Two biased qubits with XX coupling, and one mode with transverse coupling

With Pauli matrices X, Y, Z and an untruncated oscillator a, in units of a's quantum,
H = 0.1(X₁ + X₂) + 1.5(Z₁ + Z₂) − 0.25X₁X₂ + a†a + 0.8(X₁ + X₂)(a + a†).
Bound the ground energy E from below, by sums of squares and by constraints on the ground state's moments.

Bounds are rounded outwards (lower ones down, upper ones up). Gaps and percentages come from the printed numbers, unless stated otherwise.

H is real and commutes with the relabelling (2 → 1, 1 → 2). A Ritz state with up to 16 quanta gives E ≤ −3.8575845, which is S ≈ 0.839 below the uncoupled level at −3.0182. Dropping the square A†A with A = 0.8(X₁ + X₂) + a leaves −1.28 + 0.1(X₁ + X₂) + 1.5(Z₁ + Z₂) − 1.53X₁X₂, so E ≥ −4.6634, a gap of 0.96 S.

Any other squares A†A may be dropped too, if what remains acts on the qubits alone. Letting A combine a, a† and qubit operators of the same symmetry gives −3.9520, closing 88% of that gap. Further terms in A, the best pair first, with the runners-up in brackets:
X₁X₂a and X₁X₂a†: −3.8794, 97% closed (in their place, the pair with Z₁Z₂a would reach about −3.9092 and that with Y₁Y₂a −3.9194).
(X₁a + X₂a) and (X₁a† + X₂a†): −3.8685, 99% closed (in their place, the pair with Y₁Y₂a would reach about −3.8773 and that with Z₁Z₂a −3.8773).

Pruned and rounded, such a certificate is H = R + Σ Qᵢⱼvᵢ†vⱼ, with Q positive semidefinite and given by its lower triangle:
v = (X₁ + X₂, i(Y₁ + Y₂), X₁Z₂ + Z₁X₂, Y₁Y₂, a, a†, X₁X₂a, X₁X₂a†),
Q = [0.67; −0.202, 0.12; 0.222, −0.045, 0.187; −0.038, 0.035, −0.072, 0.057; 0.418, −0.171, 0.116, −0.038, 0.297; −0.013, −0.05, −0.116, 0.038, 0.039, 0.131; 0.337, −0.021, 0.047, 0.075, 0.155, 0.002, 0.367; 0.058, 0.021, 0.168, −0.075, −0.002, −0.155, −0.039, 0.205].
Expanding reproduces H's terms with oscillators, here up to adjoints and relabelling:
X₁a: 0.418 − 0.013 + 0.337 + 0.058 = 0.8
a†a: 0.297 + 0.131 + 0.367 + 0.205 = 1
iY₁a: 0.171 − 0.05 + 0.047 − 0.168 = 0
X₁Z₂a: 0.021 − 0.021 + 0.116 − 0.116 = 0
Y₁Y₂a: −0.038 + 0.038 = 0
Z₁Z₂a: −0.075 + 0.075 = 0
a²: 0.039 − 0.039 = 0
X₁X₂a²: −0.002 + 0.002 = 0
X₁X₂a†a: 2·0.155 − 2·0.155 = 0
What remains is R = −2.347 + 0.1(X₁ + X₂) + 0.652(Z₁ + Z₂) − 1.1X₁X₂ + 0.144(X₁Z₂ + Z₁X₂) − 0.614Y₁Y₂ − 0.18Z₁Z₂, whose lowest eigenvalue gives E ≥ −3.926. This short version closes 92% of the first gap.

Allowing every A that is linear in the oscillator is the same as minimizing ⟨H⟩ over moments of degree 2 with all ⟨A†A⟩ ≥ 0, and gives −3.8597. An eigenstate also has ⟨[H, O]⟩ = 0, which that optimum violates. Of the most violated cases, these four gain most, with shares from unrounded bounds:
[H, Z₁a] = −0.8iY₁ − 0.8Z₁X₂ − 0.2iY₁a − Z₁a + 0.5iY₁X₂a − 1.6i(Y₁a² + Y₁a†a) has the mean −0.018. Imposed alone, it closes 7.4% of what is left.
[H, X₁a²] = −1.6a − 1.6X₁X₂a − 2X₁a² + 3iY₁a² has the mean 0.033. Imposed alone, it closes 4.3% of what is left.
[H, X₁X₂a²] = −1.6(X₁a + X₂a) − 2X₁X₂a² + 3i(X₁Y₂a² + Y₁X₂a²) has the mean −0.048. Imposed alone, it closes 3.6% of what is left.
[H, X₁a] = −0.8 − 0.8X₁X₂ − X₁a + 3iY₁a has the mean 0.0060. Imposed alone, it closes 1.2% of what is left.
A ground state has ⟨O†[H, O]⟩ ≥ 0 as well, since O cannot lower its energy. One case limits the fourth moment:
O = a²: ⟨1.6(X₁a†²a + X₂a†²a) + 2a†²a²⟩ ≤ 0.

In the table O runs over the products whose commutator fits the degree, and ⟨Oᵢ†[H, Oⱼ]⟩ is a positive matrix. A row keeps the bound from a subset of its constraints if that came out higher.
constraints | moments | lower bound | gap/S | time
degree 2: squares | 33 | −3.8597 | 0.0025 | 10 ms
and [H, O] | 33 | −3.857679 | 1.1e-4 | 20 ms
and O†[H, O] | 33 | −3.857679* | 1.1e-4 | 50 ms
degree 4: squares alone | 80 | −3.8597 | 0.0025 | 60 ms
and O†[H, O] for O = a² | 80 | −3.85850 | 0.0011 | 40 ms
and [H, O] | 80 | −3.857665 | 9.6e-5 | 40 ms
and O†[H, O] | 80 | −3.8575944* | 1.2e-5 | 0.3 s
*Proved, but the solver was too inaccurate to tell whether these constraints give more.
Squares of degree 4 alone gain nothing, as their quartic terms cannot cancel. The solver's residuals are bounded with the ground state's ‖aᵏψ‖ ≤ 1.6ᵏ, which follows from taking those powers for O. Maximizing ⟨H⟩ under the last row's constraints gives E ≤ −3.8575814 with no trial state.

With ⟨H⟩ held below the Ritz bound, the sixth row encloses these moments of the equal mixture of ground states:
moment | first row's optimum (uncertified) | proved
⟨X₁⟩ | −0.742 | [−0.772, −0.761]
⟨Z₁⟩ | −0.578 | [−0.578, −0.575]
⟨X₁X₂⟩ | 0.659 | [0.657, 0.660]
⟨X₁a⟩ | −1.069 | [−1.073, −1.067]
⟨a²⟩ | 1.710 | [1.708, 1.717]
⟨a†a⟩ | 1.607 | [1.60, 1.62]